Boundary terms in a cluster bound for the Hubbard model on the anisotropic triangular lattice at n = 1

Spin-½ electrons move on an infinite two-dimensional lattice. The bond vectors, in the lattice basis, are of two types:
  α (sides): (1,0), (0,1), with t = 1
  β (one diagonal): (1,1), with t = 0.5
Each site has six bonds.

  H = −Σ_bonds t T_ij + Σ_sites U d_i,

with T_ij = Σ_σ (c†_iσ c_jσ + h.c.), n_i = n_i↑ + n_i↓ and d_i = n_i↑ n_i↓. Here U = 2. There is n = 1 electron per site, and e is the ground-state energy per site.

Take the cluster 00 01 02 10 11 12, with sites numbered 1 to 6 in that order. Sites are named by position, so 10 is the site at (1,0). Which equalities between the means of equivalent operators raise its lower bound on e most, starting from equal weights?

Bounds are rounded outwards (lower ones down, upper ones up). Gaps and percentages come from the printed numbers.

Averaging a ground state over the lattice's symmetries keeps its energy and gives equivalent terms equal means. So if a cluster operator h has the same total coefficient, for each type of term, as one cell of H − μ Σ n_i, then e − μ = ⟨h⟩, which is at least the lowest level λ of h over all sectors of particle number and Sᶻ. Each bound has its own best μ, and a cluster's means refer to a mixture of the lowest states of h with the right density. The cluster has the bonds α 12 14 23 25 36 45 56, β 15 26. Equal weights give
  h = −(2/7)(T_12 + T_14 + T_23 + T_25 + T_36 + T_45 + T_56) − 0.25(T_15 + T_26) + (1/3)(d_1 + d_2 + d_3 + d_4 + d_5 + d_6) − μ[(1/6)(n_1 + n_2 + n_3 + n_4 + n_5 + n_6)],
and e ≥ −1.7925 at μ ≈ 1.67. The largest sector has 400 states. Some of the means that should agree are (uncertified)
  d_1 0.289, d_2 0.193, d_3 0.139;
  T_12 1.294, T_14 0.909, T_23 1.380, T_25 0.134;
  n_1 1.157, n_2 0.977, n_3 0.866.

Upper bounds come from trial states. Uncorrelated sites, filled at random so as to minimize just the on-site terms, have energy 0. A Hartree–Fock state with no appreciable local spins and about equal densities on all sites gives e ≤ −1.2173. Separate strips holding 5/6 of the bonds, in matrix-product states of bond dimension 50, give e ≤ −1.0346. A gap is the distance from a lower bound to −1.2173, relative to the energy 1.2173 gained over the uncorrelated sites.

If operators F and G are equivalent in the lattice, a multiple of F − G may be added to h, and the best one forces ⟨F⟩ = ⟨G⟩. Below, operators are averaged over the permutations generated by (1 6)(2 5)(3 4). We write X_ij = Σ_σ (c†_iσ c_jσ + h.c.) n_i,−σ, Y_ij = Σ_σ (c†_iσ c_jσ + h.c.)(n_i,−σ − n_j,−σ)² and R_kij = c†_k↑ c†_k↓ (c_i↓ c_j↑ + c_j↓ c_i↑) + h.c. For the five types of operator whose means disagree most, among simple ones on up to three orbitals, imposing just the most violated relation gives
  n_1 T_45 − n_1 T_25, with mean 1.467: e ≥ −1.7540;
  T_23 − T_25, with mean 1.246: e ≥ −1.7508;
  n_2 T_45 − n_3 T_25, with mean 1.167: e ≥ −1.7573;
  Y_23 − Y_25, with mean 0.965: e ≥ −1.7519;
  X_12 − X_25, with mean 0.693: e ≥ −1.7513.
Each step below makes such trials and keeps the best, reoptimizing all coefficients. An arrow is a translation, and ~ another symmetry.
step | F | G | their sites | ⟨F⟩, ⟨G⟩ before | both after | lower bound | its rise as a share of the starting gap
1 | T_23 | T_25 | 01 02 ~ 01 11 | 1.380, 0.134 | 0.750 | −1.7508 | 7.2%
2 | X_36 | X_21 | 02 12 ~ 01 00 | 0.674, 0.350 | 0.498 | −1.7244 | 4.6%
3 | T_12 | T_25 | 00 01 ~ 01 11 | 1.092, 0.802 | 0.918 | −1.7080 | 2.9%
4 | n_1 n_4 | n_2 n_5 | 00 10 → 01 11 | 0.940, 0.810 | 0.891 | −1.7061 | 0.3%
5 | d_2 T_14 | d_3 T_56 | 01 00 10 ~ 02 11 12 | 0.227, 0.148 | 0.230 | −1.7040 | 0.4%
6 | X_32 | X_12 | 02 01 ~ 00 01 | 0.539, 0.378 | 0.463 | −1.6987 | 0.9%
7 | n_1 T_23 | n_3 T_12 | 00 01 02 ~ 02 00 01 | 0.939, 0.873 | 0.927 | −1.6967 | 0.3%
8 | R_145 | R_236 | 00 10 11 ~ 01 02 12 | 0.129, 0.088 | 0.107 | −1.6961 | 0.1%
9 | n_3 T_26 | n_2 T_15 | 02 01 12 → 01 00 11 | 0.382, 0.340 | 0.348 | −1.6954 | 0.1%

Steps 2, 4, 5, 6, 7, 8 and 9 bring in operators that h did not contain. Rounded to three decimals, which removes step 1, the final certificate, at μ = 1.764, adds to h
  0.174(X_36 − X_21) + 0.191(T_12 − T_25) + 0.07(n_1 n_4 − n_2 n_5) + 0.169(d_2 T_14 − d_3 T_56) + 0.086(X_32 − X_12) + 0.035(n_1 T_23 − n_3 T_12) + 0.036(R_145 − R_236) + 0.035(n_3 T_26 − n_2 T_15).
With 0, 1, 2, … electrons the lowest levels are about 0.00, −1.20, −2.40, −2.99, −3.453, −3.460, −3.459, −3.459, −3.419, −3.10, −2.67, −2.12, −1.53. The proved minimum gives e ≥ −3.4596 + 1.764 = −1.6956. A separate certificate, not shown, has less rounded coefficients, and its own minimum over all particle numbers gives −1.6954.

Optimizing the weights of H's terms imposes 7 relations and gives −1.7014. Whole families, with S_i the spin at i, P_ij = c†_i↑ c†_i↓ c_j↓ c_j↑ + h.c. and S_ij = ½ c†_i σ c_j + h.c. (σ being the Pauli matrices), add to that:
family | more relations | lower bound | share of that gap closed
+ X_ij | 9 | −1.6925 | 1.8%
+ R_kij | 9 | −1.6936 | 1.6%
+ n_k T_ij | 9 | −1.6946 | 1.4%
+ S_k·S_ij | 9 | −1.6951 | 1.3%
+ n_i d_j | 9 | −1.6965 | 1.0%
+ d_k T_ij | 9 | −1.6969 | 0.9%
+ n_k S_i·S_j | 9 | −1.6970 | 0.9%
+ d_k S_i·S_j | 9 | −1.6973 | 0.8%
+ d_i d_j | 3 | −1.6982 | 0.7%
+ n_i n_j | 3 | −1.6996 | 0.4%
+ n_k n_i n_j | 2 | −1.7002 | 0.2%
+ S_i·S_j | 3 | −1.7005 | 0.2%
+ P_ij | 3 | −1.7010 | 0.1%
+ Y_ij | 3 | −1.7011 | 0.1%
+ the families on up to two orbitals together | 33 | −1.6888 | 2.6%
+ the families on up to three orbitals together | 89 | −1.6829 | 3.8%
The first eight families' largest mismatches at the optimized weights are X_36 0.518 against X_21 0.429; R_214 −0.056 against R_356 −0.139; n_3 T_25 1.027 against n_3 T_56 0.969; S_3·S_56 0.113 against S_2·S_14 0.060; n_1 d_2 0.157 against n_1 d_4 0.129; d_2 T_14 0.216 against d_3 T_56 0.191; n_2 S_3·S_6 −0.069 against n_1 S_4·S_5 −0.095; d_2 S_3·S_6 −0.002 against d_1 S_4·S_5 −0.013.
The last row took 4 s from a warm start, and the nine chosen relations reach 89% of its gain over their starting point.

The gap 0.4656 of the best bound splits among the terms of H by the difference of their uncertified means:
term | coefficient per site | mean in the bound | in the best trial state | part of the gap
d_i | 2 | 0.2066 | 0.2500 | 0.087
T_ij on α bonds | −2 | 0.9152 | 0.7668 | 0.297
T_ij on β bonds | −0.5 | 0.5309 | 0.3677 | 0.082

Result: −1.6829 ≤ e ≤ −1.2173, a gap of 38%. The lower bound comes from adding the families on up to three orbitals together, by a separate certificate that is not shown.